Band minimum with Rashba spin–orbit coupling, in an oblique lattice with plane group p2

A spin-½ particle in the infinite plane has H = p² + 1.5 p₁σy − 1.5 p₂σx + V, where p₁ and p₂ are the components of −i∇ along ∇x and across it (on the side of ∇y), and

V = −0.2 C₁ − 0.1 C₂ − 0.1 C₃
C₁ = cos x
C₂ = cos(x − y)
C₃ = cos(x + y)

The coordinates are the phases bᵢ·r of the cell's reciprocal basis, so ∇² = ∂x² + 0.5∂x∂y + 1.25∂y², with energies in units of ħ²b₁²/2m. Reciprocal vectors G = (h, j) have integer entries, and |G|² = h² + 0.5hj + 1.25j². Bound its least energy E₁ over all Bloch vectors. Γ is the point k = 0.

Bounds are rounded outwards (lower ones down, upper ones up), and squared distances are rounded up. Percentages come from the printed numbers.

Term by term, V ≥ v = −(0.2×1 + 0.1×1 + 0.1×1) = −0.4. First bound E₀, the least energy of p² + V, whose eigenfunction is positive and so fully symmetric.

function | t = p² | mean square
f₁ = 1 | 0 | 1
f₂ = cos x | 1 | 1/2
f₃ = cos y | 1.25 | 1/2
f₄ = cos(x − y) | 1.75 | 1/2
f₅ = cos(x + y) | 2.75 | 1/2
f₆ = cos 2x | 4 | 1/2
f₇ = cos(2x − y) | 4.25 | 1/2
f₈ = cos(2x + y) | 6.25 | 1/2

C₁f₁ = f₂
C₂f₁ = f₄
C₃f₁ = f₅
Vf₁ = −0.2 f₂ − 0.1 f₄ − 0.1 f₅
C₁f₂ = (1/2) f₁ + (1/2) f₆
C₂f₂ = (1/2) f₃ + (1/2) f₇
C₃f₂ = (1/2) f₃ + (1/2) f₈
Vf₂ = −0.1 f₁ − 0.1 f₃ − 0.1 f₆ − 0.05 f₇ − 0.05 f₈

Orthogonal to f₁ and f₂, p² + V ≥ t + v ≥ 1.25 − 0.4 = 0.85. So E = −0.026 is a lower bound if the Schur complement of p² + V − E on f₁ and f₂ is nonnegative. Each other function lowers that by at most the product of its couplings over t + v − E, which leaves [[a, b], [b, c]], with
a = 0.026 − 0.005/1.376 − 0.005/2.376 ≥ 0.0202
c = 0.513 − 0.005/0.876 − 0.005/3.626 − 0.00125/3.876 − 0.00125/5.876 ≥ 0.5053
b = −0.1
As a > 0 and ac ≥ b², E₀ ≥ −0.026. From above, f₁ + u f₂ has energy (−0.2 u + 0.5 u²)/(1 + 0.5 u²), and u = 0.2 gives E₀ ≤ −0.019. More functions give −0.0246 ≤ E₀ ≤ −0.0245.

Without V the least energy is min [p² − 1.5 |p|] = −0.5625, so E₁ ≥ −0.963. Multiplying the minimizing spinor plane wave by that eigenfunction gives E₁ ≤ E₀ − 0.5625 ≤ −0.587. Completing squares, H = (p₁ + 0.75σy)² + (p₂ − 0.75σx)² − 1.125 + V. A gauge field, even a matrix one, can't bring the kinetic energy below that of the spinor's modulus, so this diamagnetic inequality gives E₁ ≥ E₀ − 1.125 ≥ −1.150. Or give a share s of p² to the spin terms and the rest to V, and add the two parts' least energies. These rows include the best of s = 0.1, 0.2, …, 0.9:

s | spin part ≥ | lattice part ≥ | E₁ ≥
0.7 | −0.804 | −0.079 | −0.883
0.9 | −0.625 | −0.177 | −0.802

V's symmetries, with the spin turned to match, and time reversal leave 1/2 of the zone, a polygon with corners (5/38, −10/19), (−5/38, 10/19), (23/38, −8/19), (15/38, 8/19) and (15/38, −11/19). Keep 82 spinor waves, and use H ≥ p² − 1.5 |p| − 0.4 on the rest, with |p| ≥ |G| − max |k|, in a Schur complement at energy 0.5, to get a lower matrix. Cut the domain into cells, and let μ be the lower matrix's least eigenvalue at k, which is at most the lowest band there. For any point c, μ − |k − c|² is concave in k, so its least value at the corners bounds the whole cell. With rounded entries, eight triangles give E₁ ≥ −0.728:

corners | μ there | c | squared distance to c | least difference
(0, 0), (−5/38, 10/19), (15/76, 4/19) | −0.562, −0.639, −0.629 | (−0.04, 0.32) | 0.124, 0.053, 0.059 | −0.692
(5/38, −10/19), (0, 0), (5/19, −1/19) | −0.639, −0.562, −0.603 | (0.19, −0.32) | 0.063, 0.134, 0.105 | −0.708
(5/38, −10/19), (23/38, −8/19), (5/19, −1/19) | −0.639, −0.651, −0.603 | (0.33, −0.37) | 0.086, 0.073, 0.120 | −0.725
(5/38, −10/19), (23/38, −8/19), (15/38, −11/19) | −0.639, −0.651, −0.651 | (0.38, −0.47) | 0.073, 0.060, 0.015 | −0.712
(15/76, 4/19), (−5/38, 10/19), (15/38, 8/19) | −0.629, −0.639, −0.651 | (0.14, 0.47) | 0.081, 0.071, 0.062 | −0.713
(5/19, −1/19), (0, 0), (15/38, 8/19) | −0.603, −0.562, −0.651 | (0.24, 0.25) | 0.112, 0.166, 0.074 | −0.728
(5/19, −1/19), (1/2, 0), (15/38, 8/19) | −0.603, −0.554, −0.651 | (0.34, 0.22) | 0.110, 0.069, 0.060 | −0.713
(5/19, −1/19), (23/38, −8/19), (1/2, 0) | −0.603, −0.651, −0.554 | (0.47, −0.28) | 0.084, 0.034, 0.104 | −0.687

Ritz's value at about (0.354, −0.451), found by the bisection below, gives E₁ ≤ −0.661036. The slack is the distance to the best upper bound, as a share of E₀ − E₁ ≈ 0.637. Now bisect the worst cell repeatedly, each half keeping its parent's bound if that is better. Here the corner values and distances aren't rounded.

method | E₁ ≥ | slack | time
diamagnetic | −1.150 | 77% | –
sharing, s = 0.9 | −0.802 | 22% | –
three triangles | −0.989 | 51% | 23 ms
eight triangles | −0.726 | 10% | 0.1 s
30 triangles | −0.6681 | 1.1% | 0.4 s
120 triangles | −0.661038 | 0.00031% | 1.5 s

So −0.661038 ≤ E₁ ≤ −0.661036. At Γ the band is at least −0.562, so the minimum isn't there. The spin terms gain between 1.13 and 1.14 times what they do without V. At other couplings:

spin–orbit terms times | E₀ − E₁ | without V | a near-best k
0.5 | [0.154, 0.155] | 0.141 | (0.23, 0.25)
1 | [0.636, 0.637] | 0.563 | (0.35, −0.45)
1.5 | [1.368, 1.369] | 1.266 | (0.21, −0.07)